Density-matrix bounds for HSeOH as it twists about Se–O, (6e, 6o)

The model geometry is C1, with these bond lengths in Å: Se–O 1.81; O–H1 0.97; Se–H2 1.48. Angles: H1–O–Se 106°, H2–Se–O 97°. Dihedral: H1–O–Se–H2 −91°. From there the two halves turn rigidly about Se–O, until the dihedral H1–O–Se–H2 is θ = 0°, 30°, 60°, 90°, 120°, 150° and 180°. At each point H is the Coulomb Hamiltonian of 6 electrons in the 6 natural orbitals of a singlet CASSCF/cc-pVDZ solution, with 19 inner orbitals kept full. This finite model is defined by its integrals in double precision, and its lower bounds say nothing about the continuum.

Orbitals at 90° (main atomic weights):
1: σ(O–H1); O 2p 65%, H1 1s 29%
2: σ(Se–H2); Se 4p 54%, H2 1s 41%
3: σ(Se–O); O 2p 63%, Se 4p 32%
4: σ*(Se–O); Se 4p 49%, O 2p 25%, non-valence 12%
5: σ*(Se–H2); H2 1s 46%, Se 4p 44%
6: σ*(O–H1); H1 1s 59%, O 2p 23%, non-valence 11%

E(θ) is H's lowest singlet eigenvalue, in millihartree (mEh) from −2475.802 hartree. The correlation energy will mean its depth below the restricted Hartree–Fock solution of H that is reached from Φ, the closed-shell determinant of these orbitals with most weight in that state. How do the lower bounds hold up along this path, and do MP2 or coupled cluster fall below them?

Energy bounds are rounded outwards (lower ones down, upper ones up), and MP2, CCSD and CCSD(T) energies towards E. The bounds' gaps, and the percentages that follow, come from the printed numbers.

⟨H⟩ is linear in the one- and two-electron density matrices (the moments), so its minimum under conditions that every state obeys is a lower bound, here certified in interval arithmetic. The minimizing moments are called the optimum. With annihilators a, occupations n = a†a and their total N, ⟨B†B⟩ ≥ 0 for any linear combination B of monomials aa (D), a†a† (Q) or a†a (G). For aaa (T1) or a†aa (T2), the three-electron terms cancel in ⟨B†B + BB†⟩ ≥ 0. The moments are spin-invariant, and obey the sum rules ⟨X(N − 6)⟩ = ⟨XS_z⟩ = 0 for X = 1 or a†a.

Full CI gives the trial state Ψ, which is numerically exact, so the gaps below are the lower bounds' own slack.
θ | natural occupations | weight of Φ | correlation energy | E ≤
0° | 1.98 1.97 1.96 0.04 0.03 0.02 | 0.96 | 76.4 | −68.365
30° | 1.98 1.97 1.96 0.04 0.03 0.02 | 0.96 | 76.3 | −70.632
60° | 1.98 1.97 1.96 0.04 0.03 0.02 | 0.96 | 76.3 | −74.809
90° | 1.98 1.97 1.96 0.04 0.03 0.02 | 0.96 | 76.2 | −76.668
120° | 1.98 1.97 1.96 0.04 0.03 0.02 | 0.96 | 76.2 | −74.895
150° | 1.98 1.97 1.96 0.04 0.03 0.02 | 0.96 | 76.3 | −71.560
180° | 1.98 1.97 1.96 0.04 0.03 0.02 | 0.96 | 76.3 | −69.934

Lower bounds, with each gap as a share of the correlation energy:
θ | DQ | DQG | DQG+T1 | DQG+T1+T2
0° | −216.4 (194%) | −71.46 (4.1%) | −69.148 (1.0%) | −68.525 (0.21%)
30° | −216.4 (191%) | −73.57 (3.9%) | −71.385 (0.99%) | −70.788 (0.20%)
60° | −215.6 (185%) | −77.44 (3.4%) | −75.493 (0.90%) | −74.955 (0.19%)
90° | −213.0 (179%) | −79.13 (3.2%) | −77.293 (0.82%) | −76.803 (0.18%)
120° | −208.8 (176%) | −77.54 (3.5%) | −75.542 (0.85%) | −75.034 (0.18%)
150° | −205.1 (175%) | −74.57 (3.9%) | −72.251 (0.91%) | −71.707 (0.19%)
180° | −204.2 (176%) | −73.13 (4.2%) | −70.646 (0.93%) | −70.084 (0.20%)
mean seconds | 0.04 | 0.09 | 0.2 | 1.1

Next is the DQG optimum, uncertified. An eigenvalue is the least value of a condition's mean square over B with coefficients of norm 1 (– if above −10⁻⁵).
θ | DQG gap | largest difference from Ψ's occupations | T1 eigenvalue | T2 eigenvalue | gap closed by T1
0° | 3.095 | 0.0022 | −0.0036 | −0.0058 | 75%
30° | 2.938 | 0.0021 | −0.0036 | −0.0057 | 74%
60° | 2.631 | 0.0017 | −0.0035 | −0.0054 | 74%
90° | 2.462 | 0.0018 | −0.0035 | −0.0060 | 75%
120° | 2.645 | 0.0022 | −0.0036 | −0.0054 | 76%
150° | 3.01 | 0.0028 | −0.0038 | −0.0056 | 77%
180° | 3.196 | 0.0030 | −0.0039 | −0.0057 | 78%

At 0°, Ψ has the leading weights |222000⟩ 0.955, |220200⟩ 0.012, |202020⟩ 0.0052 (digits are occupations of that point's natural orbitals, in order). The DQG optimum violates T1, for example on orbitals 3 [σ(Se–O)], 4 [σ*(Se–O)] and 5 [σ*(Se–H2)]. Take B₁ = a₅↓a₅↑a₃↑ and B₂ = a₅↓a₄↑a₃↑ (braces are anticommutators).
rounded mean of | Ψ | DQG
{B₁†, B₁} = n₃↑n₅↑n₅↓ + (1−n₃↑)(1−n₅↑)(1−n₅↓) = 1 − n₃↑ − n₅↑ − n₅↓ + n₃↑n₅↑ + n₃↑n₅↓ + n₅↑n₅↓ | 0.0238 | 0.0214
{B₂†, B₂} = n₃↑n₄↑n₅↓ + (1−n₃↑)(1−n₄↑)(1−n₅↓) | 0.0021 | 0.0006
{B₁†, B₂} = [n₃↑n₅↓ − (1−n₃↑)(1−n₅↓)]a†₅↑a₄↑ = −(1 − n₃↑ − n₅↓)a†₅↑a₄↑ | −0.0060 | −0.0052
In the last column the cross term's size exceeds the Cauchy–Schwarz limit √(0.0214×0.0006) = 0.0036. For B = B₁ + 3B₂, ⟨B†B + BB†⟩ = 0.0214 + 9×0.0006 − 6×0.0052 = −0.0044, against 0.0067 in Ψ. Alone, this 2×2 block, the better of two tried, gives E ≥ −71.43, closing 1.0% of the gap.

At 90°, Ψ has the leading weights |222000⟩ 0.956, |220200⟩ 0.014, |202020⟩ 0.011. The DQG optimum violates T2, for example on orbitals 1 [σ(O–H1)], 3 [σ(Se–O)], 4 [σ*(Se–O)] and 6 [σ*(O–H1)]. Take B₁ = a†₁↓a₃↑a₁↑ and B₂ = a†₄↓a₆↑a₁↑.
rounded mean of | Ψ | DQG
{B₁†, B₁} = n₁↑(1−n₁↓)n₃↑ + (1−n₁↑)n₁↓(1−n₃↑) = n₁↓ − n₁↑n₁↓ + n₁↑n₃↑ − n₁↓n₃↑ | 0.0019 | 0.0023
{B₂†, B₂} = n₁↑(1−n₄↓)n₆↑ + (1−n₁↑)n₄↓(1−n₆↑) | 0.0002 | −0.0002
{B₁†, B₂} = [n₁↑ + (1−n₁↑)]a†₃↑a†₄↓a₆↑a₁↓ = a†₃↑a†₄↓a₆↑a₁↓ | −0.0005 | −0.0024
The last column's −0.0002 for B₂ is already impossible, and the cross term makes it worse. For B = B₁ + B₂, ⟨B†B + BB†⟩ = 0.0023 − 0.0002 − 2×0.0024 = −0.0027, against 0.0011 in Ψ. Alone, this 2×2 block gives E ≥ −79.02, closing 4.5% of the gap.

That optimum also violates T1, for example on orbitals 1 [σ(O–H1)], 3 [σ(Se–O)], 4 [σ*(Se–O)] and 6 [σ*(O–H1)]. Take B₁ = a₄↓a₃↑a₁↑ and B₂ = a₆↑a₁↓a₁↑.
rounded mean of | Ψ | DQG
{B₁†, B₁} = n₁↑n₃↑n₄↓ + (1−n₁↑)(1−n₃↑)(1−n₄↓) = 1 − n₁↑ − n₃↑ − n₄↓ + n₁↑n₃↑ + n₁↑n₄↓ + n₃↑n₄↓ | 0.0030 | 0.0028
{B₂†, B₂} = n₁↑n₁↓n₆↑ + (1−n₁↑)(1−n₁↓)(1−n₆↑) | 0.0003 | 0.0001
{B₁†, B₂} = [n₁↑ + (1−n₁↑)]a†₃↑a†₄↓a₆↑a₁↓ = a†₃↑a†₄↓a₆↑a₁↓ | −0.0005 | −0.0024
In the last column the cross term's size exceeds the Cauchy–Schwarz limit √(0.0028×0.0001) = 0.0005. For B = B₁ + B₂, ⟨B†B + BB†⟩ = 0.0028 + 0.0001 − 2×0.0024 = −0.0019, against 0.0023 in Ψ. Alone, this 2×2 block gives E ≥ −79.07, closing 2.4% of the gap.

At 180°, where the DQG gap is largest in mEh, Ψ has the leading weights |222000⟩ 0.955, |220200⟩ 0.015, |202020⟩ 0.0075. The DQG optimum violates T2, for example on orbitals 1 [σ(O–H1)], 3 [σ(Se–O)], 4 [σ*(Se–O)] and 5 [σ*(Se–H2)]. Take B₁ = a†₅↓a₄↑a₁↑ and B₂ = a†₄↓a₄↑a₃↑.
rounded mean of | Ψ | DQG
{B₁†, B₁} = n₁↑n₄↑(1−n₅↓) + (1−n₁↑)(1−n₄↑)n₅↓ = n₅↓ + n₁↑n₄↑ − n₁↑n₅↓ − n₄↑n₅↓ | 0.0200 | 0.0178
{B₂†, B₂} = n₃↑n₄↑(1−n₄↓) + (1−n₃↑)(1−n₄↑)n₄↓ | 0.0009 | 0.0000
{B₁†, B₂} = −[n₄↑ + (1−n₄↑)]a†₁↑a†₄↓a₅↓a₃↑ = −a†₁↑a†₄↓a₅↓a₃↑ | 0.0016 | 0.0034
In the last column B₂ has a mean square of about zero, which by Cauchy–Schwarz leaves no room for such a cross term. For B = B₁ − 4B₂, ⟨B†B + BB†⟩ = 0.0178 + 16×0.0000 − 8×0.0034 = −0.0094, against 0.0216 in Ψ. Alone, this 2×2 block gives E ≥ −73.08, closing 1.6% of the gap.

That optimum also violates T1, for example on orbitals 2 [σ(Se–H2)], 3 [σ(Se–O)] and 4 [σ*(Se–O)]. Take B₁ = a₄↑a₃↓a₃↑ and B₂ = a₄↑a₃↑a₂↓.
rounded mean of | Ψ | DQG
{B₁†, B₁} = n₃↑n₃↓n₄↑ + (1−n₃↑)(1−n₃↓)(1−n₄↑) = 1 − n₃↑ − n₃↓ − n₄↑ + n₃↑n₃↓ + n₃↑n₄↑ + n₃↓n₄↑ | 0.0007 | 0.0004
{B₂†, B₂} = n₂↓n₃↑n₄↑ + (1−n₂↓)(1−n₃↑)(1−n₄↑) | 0.0007 | 0.0003
{B₁†, B₂} = −[n₃↑n₄↑ − (1−n₃↑)(1−n₄↑)]a†₃↓a₂↓ = (1 − n₃↑ − n₄↑)a†₃↓a₂↓ | 0.0004 | 0.0010
In the last column the cross term's size exceeds the Cauchy–Schwarz limit √(0.0004×0.0003) = 0.0003. For B = B₁ − B₂, ⟨B†B + BB†⟩ = 0.0004 + 0.0003 − 2×0.0010 = −0.0013, against 0.0006 in Ψ. Alone, this 2×2 block gives E ≥ −73.10, closing 0.9% of the gap.

MP2, CCSD (iterated from the CISD amplitudes) and CCSD(T) are floating-point values for the same H, on the restricted Hartree–Fock solution that Φ relaxes to.
θ | HOMO–LUMO gap (hartree) | MP2 | CCSD | CCSD(T)
0° | 0.93 | −49.5 | −68.13 | −68.210
30° | 0.93 | −51.8 | −70.41 | −70.480
60° | 0.94 | −55.9 | −74.612 | −74.665
90° | 0.94 | −57.7 | −76.489 | −76.529
120° | 0.94 | −56.0 | −74.714 | −74.755
150° | 0.94 | −52.7 | −71.370 | −71.415
180° | 0.94 | −51.1 | −69.73 | −69.785
All the values shown lie above the upper bounds, and so above E.

One point's lower bound and another's upper bound enclose E(0°) − E(90°), which the trial energies put at 8.303.
conditions | at least | at most | width over that
DQG | −71.46 − (−76.668) = 5.208 | −68.365 − (−79.13) = 10.765 | 67%
DQG+T1 | −69.148 − (−76.668) = 7.52 | −68.365 − (−77.293) = 8.928 | 17%
DQG+T1+T2 | −68.525 − (−76.668) = 8.143 | −68.365 − (−76.803) = 8.438 | 3.6%
DQG+T1 proves that 90° is the lowest of these points in this orbital space, whereas DQG cannot rule out 60° or 120°.